H₄³⁺ as an irregular cluster: a lower bound from the local energy, built term by term

An electron moves around these fixed nuclei, with positions (x, y, z) in bohr:
  1: charge 1 at (−0.4, 0.3, −0.1)
  2: charge 1 at (−2.3, 0.2, 0)
  3: charge 1 at (0.9, −1.3, 0)
  4: charge 1 at (1.9, 0.9, 0)
E is the ground-state energy. In atomic units, without the constant repulsion between the nuclei, H = −∇²/2 + V, where V is the sum over the nuclei of −(charge)/(distance from the nucleus). Write Δ for ∇².
A variational calculation with many Gaussians gives E ≈ −1.9753 (computed). The task is to prove a lower bound without a basis set.

Terms that are alike share a coefficient, and are written as sums:
  Σ is over all the nuclei
  Σ_A is over nucleus 1
  Σ_B is over nucleus 2
  Σ_C is over nucleus 3
  Σ_D is over nucleus 4
  Σ_L is over the pair (1, 3), 2.1 apart
  Σ_M is over the pair (1, 4), 2.4 apart
  Σ_N is over the pair (3, 4), 2.4 apart
Inside a sum, a is the electron's distance from the first nucleus and b from the second. So |∇a| = 1 and Δa = 2/a, and c = ∇a·∇b is the cosine of the angle between the directions to the two nuclei. Also r² = x² + y² + z².

The local energy of φ = exp(−S) is
  W = Hφ/φ = V + ΔS/2 − |∇S|²/2.
For any state ψ, integration by parts gives ⟨ψ|H − W|ψ⟩ = ∫|∇ψ − ψ∇φ/φ|²/2 ≥ 0, so E ≥ inf W (Barta's inequality). Here S must be finite inside the region. It may have cusps, but no kink across a surface, which would add a delta function to W. W is concave in the coefficients of S, so optimizing them is a convex problem with one constraint for each configuration, and only a few constraints are active. Adding a multiple of f to S changes W at the rate Δf/2 − ∇S·∇f. It can raise the best bound by at most its coefficient times the sum of these rates, weighted by the active constraints' Lagrange multipliers. Limits are for ε → 0⁺. Where W diverges, the constraint is that its leading coefficient is not negative, and the rates are those of that coefficient. The rates use the printed coefficients. Multipliers and optimized values are only computed. The multipliers add up to 1, apart from those where W diverges, and negligible ones are left out. “Proved” means that W ≥ the bound was verified for all configurations by interval arithmetic on boxes, with 1/r as a coordinate far away, and with each pole bounded through its coefficient. Proved bounds are rounded down, and the gaps and their percentages come from the bounds and E as printed.

Start with S = α Σ_A(a) + β Σ_B(a) + γ Σ_C(a) + δ Σ_D(a), a product of orbitals on all the nuclei. W's poles at the nuclei must not be negative, so α ≥ 1, β ≥ 1, γ ≥ 1 and δ ≥ 1. But far away all the ∇a are parallel, so |∇S|² tends to at least 16, and the best bound is only −8. S needs each cusp only near its own nucleus.

Each new term comes from a scan of simple ones, with additive constants sized from the variational calculation. Every candidate in turn is added, with all the coefficients roughly optimized, and one is picked by how close its bound comes to the computed E, with a penalty for a long formula. The other candidates shown are sampled afterwards, favouring those that gain, but leaving out any that beat it or nearly tie. Pairs of the candidates shown are tried too, though some may be skipped. A pair is kept only if it looks clearly better than those tried that include the term picked and have no tiny coefficient. The search also tries dropping a term that it added earlier. These tries are reported only when they are adopted.

Round 1. About 320 candidates are tried for a term ηf, including these:
  f = y²/√(0.5 + r²), Δf = −7y²/((0.5 + r²)√(0.5 + r²)) + 3r²y²/((0.5 + r²)²√(0.5 + r²)) + 2/√(0.5 + r²).
  f = Σ_M(1/(5 + ab)), Δf = Σ_M(−2a/(b(5 + ab)²) − 2b/(a(5 + ab)²) − 2c/(5 + ab)² + 2a²/(5 + ab)³ + 2b²/(5 + ab)³ + 4abc/(5 + ab)³).
  f = Σ_N(ln(a² + b²)), Δf = Σ_N(12/(a² + b²) − 4a²/(a² + b²)² − 4b²/(a² + b²)² − 8abc/(a² + b²)²).
  f = ln(2 Σ_A(exp(−a)) + Σ_B(exp(−a)) + Σ_C(exp(−a)) + Σ_D(exp(−a))).
  f = Σ_L(b/(1 + a)), Δf = Σ_L(2/(b(1 + a)) − 2b/(a(1 + a)²) − 2c/(1 + a)² + 2b/(1 + a)³).
With all the coefficients optimized again:
  f | best η | bound
  y²/√(0.5 + r²) | no gain (meaning under about 1% of what is left to gain)
  Σ_M(1/(5 + ab)) | −24 | −4.00
  Σ_N(ln(a² + b²)) | no gain
  ln(2 Σ_A(exp(−a)) + Σ_B(exp(−a)) + Σ_C(exp(−a)) + Σ_D(exp(−a))) | −1.2 | −2.04
  Σ_L(b/(1 + a)) | −1.4 | −3.95
Keep ln(2 Σ_A(exp(−a)) + Σ_B(exp(−a)) + Σ_C(exp(−a)) + Σ_D(exp(−a))), so that S = α Σ_A(a) + β Σ_B(a) + γ Σ_C(a) + δ Σ_D(a) + η ln(2 Σ_A(exp(−a)) + Σ_B(exp(−a)) + Σ_C(exp(−a)) + Σ_D(exp(−a))).
With η = −1.17, δ = 0.16, γ = 0.18, β = 0.17 and α = 0.017, E ≥ −2.041 is proved, which leaves a gap of 0.066 to the computed E.
At the optimum, the active constraints are:
  (1) (0.79, −0.45, −0.83), 1.2 from nucleus 3: multiplier 0.55
  (2) (−0.75, 0.76, −0.24), 0.59 from nucleus 1: multiplier 0.34
  (3) (1.1, −1.7, 0), 0.45 from nucleus 3: multiplier 0.11

Round 2. About 310 candidates are tried for a term ζf, including these:
  f = x²y²/(0.5 + r²)², Δf = 2x²/(0.5 + r²)² + 2y²/(0.5 + r²)² − 44x²y²/(0.5 + r²)³ + 24r²x²y²/(0.5 + r²)⁴.
  f = xy/(5 + r²), Δf = 8r²xy/(5 + r²)³ − 14xy/(5 + r²)².
  f = ln(Σ_A(exp(−1.2a)) + Σ_B(exp(−1.2a)) + 0.5 Σ_C(exp(−1.2a)) + Σ_D(exp(−1.2a))).
  f = Σ_D(a²/(3 + a)), Δf = Σ_D(6/(3 + a) − 6a/(3 + a)² + 2a²/(3 + a)³).
One more from the sample is left out, because its weighted sum of rates is unreliable.
With all the coefficients optimized again:
  f | rates at (1), (2), (3) | weighted sum | best ζ | bound
  x²y²/(0.5 + r²)² | 0.021, −0.64, −0.24 | −0.23 | −0.029 | −2.035
  xy/(5 + r²) | 0.075, 0.25, 0.28 | 0.16 | 0.14 | −2.026
  ln(Σ_A(exp(−1.2a)) + Σ_B(exp(−1.2a)) + 0.5 Σ_C(exp(−1.2a)) + Σ_D(exp(−1.2a))) | 0.34, −0.23, −0.23 | 0.084 | 0.35 | −2.024
  Σ_D(a²/(3 + a)) | 0.24, −0.093, −0.53 | 0.042 | 0.13 | −2.034
Keep ln(Σ_A(exp(−1.2a)) + Σ_B(exp(−1.2a)) + 0.5 Σ_C(exp(−1.2a)) + Σ_D(exp(−1.2a))), so that S = α Σ_A(a) + β Σ_B(a) + γ Σ_C(a) + δ Σ_D(a) + η ln(2 Σ_A(exp(−a)) + Σ_B(exp(−a)) + Σ_C(exp(−a)) + Σ_D(exp(−a))) + ζ ln(Σ_A(exp(−1.2a)) + Σ_B(exp(−1.2a)) + 0.5 Σ_C(exp(−1.2a)) + Σ_D(exp(−1.2a))).
With ζ = 0.36, η = −1.68, δ = 0.18, γ = 0.154, β = 0.173 and α = −0.058, E ≥ −2.025 is proved, which leaves a gap of 0.050.
At the optimum, the active constraints are:
  (1) (0.74, −0.44, −0.87), 1.2 from nucleus 3: multiplier 0.74
  (2) (−1.7, 0.7, −0.4), 0.88 from nucleus 2: multiplier 0.17
  (3) (−2.7, 0.4, −0.1), 0.46 from nucleus 2: multiplier 0.09
  (4) (ε − 0.4, 0.3, −0.1), on nucleus 1: εW → α − 0.844η − 0.999ζ − 1 (to three digits), multiplier 0.21

Round 3. About 300 candidates are tried for a term κf, including these:
  f = Σ_B(ln(0.5 + a²)), Δf = Σ_B(6/(0.5 + a²) − 4a²/(0.5 + a²)²).
  f = x/√(0.5 + r²), Δf = 3r²x/((0.5 + r²)²√(0.5 + r²)) − 5x/((0.5 + r²)√(0.5 + r²)).
  f = x/√(5 + r²), Δf = 3r²x/((5 + r²)²√(5 + r²)) − 5x/((5 + r²)√(5 + r²)).
  f = x/(5 + r²), Δf = 8r²x/(5 + r²)³ − 10x/(5 + r²)².
With all the coefficients optimized again:
  f | rates at (1), (2), (3), (4) | weighted sum | best κ | bound
  Σ_B(ln(0.5 + a²)) | −0.25, 1.1, 1.3, 0 | 0.12 | 0.028 | −2.021
  x/√(0.5 + r²) | −0.32, 0.19, 0.15, 0 | −0.19 | −0.035 | −2.021
  x/√(5 + r²) | −0.18, 0.21, 0.27, 0 | −0.073 | −0.22 | −2.015
  x/(5 + r²) | −0.087, 0.069, 0.016, 0 | −0.051 | −0.25 | −2.017
Keep x/√(5 + r²), so that S = α Σ_A(a) + β Σ_B(a) + γ Σ_C(a) + δ Σ_D(a) + η ln(2 Σ_A(exp(−a)) + Σ_B(exp(−a)) + Σ_C(exp(−a)) + Σ_D(exp(−a))) + ζ ln(Σ_A(exp(−1.2a)) + Σ_B(exp(−1.2a)) + 0.5 Σ_C(exp(−1.2a)) + Σ_D(exp(−1.2a))) + κx/√(5 + r²).
With κ = −0.2, ζ = 0.35, η = −1.66, δ = 0.14, γ = 0.15, β = 0.22 and α = −0.048, E ≥ −2.017 is proved, which leaves a gap of 0.042.

So far, S = −0.048 Σ_A(a) + 0.22 Σ_B(a) + 0.15 Σ_C(a) + 0.14 Σ_D(a) − 1.66 ln(2 Σ_A(exp(−a)) + Σ_B(exp(−a)) + Σ_C(exp(−a)) + Σ_D(exp(−a))) + 0.35 ln(Σ_A(exp(−1.2a)) + Σ_B(exp(−1.2a)) + 0.5 Σ_C(exp(−1.2a)) + Σ_D(exp(−1.2a))) − 0.2x/√(5 + r²)
gives E ≥ −2.017. The gap is 2.1% of the binding energy, −E.

The search went further. Those steps are left out, as each gained little or was not proved, but they did lead to a better bound. The best one proved is E ≥ −2.007, which leaves a gap of 0.032, and comes from
  S = −0.03 Σ_A(a) + 0.185 Σ_B(a) + 0.137 Σ_C(a) + 0.11 Σ_D(a) − 1.58 ln(2 Σ_A(exp(−a)) + Σ_B(exp(−a)) + Σ_C(exp(−a)) + Σ_D(exp(−a))) + 0.3 ln(Σ_A(exp(−1.2a)) + Σ_B(exp(−1.2a)) + 0.5 Σ_C(exp(−1.2a)) + Σ_D(exp(−1.2a))) − 0.2x/√(5 + r²) + 0.03/(1 + r²) − 0.2 ln(Σ(1/(5 + a²))).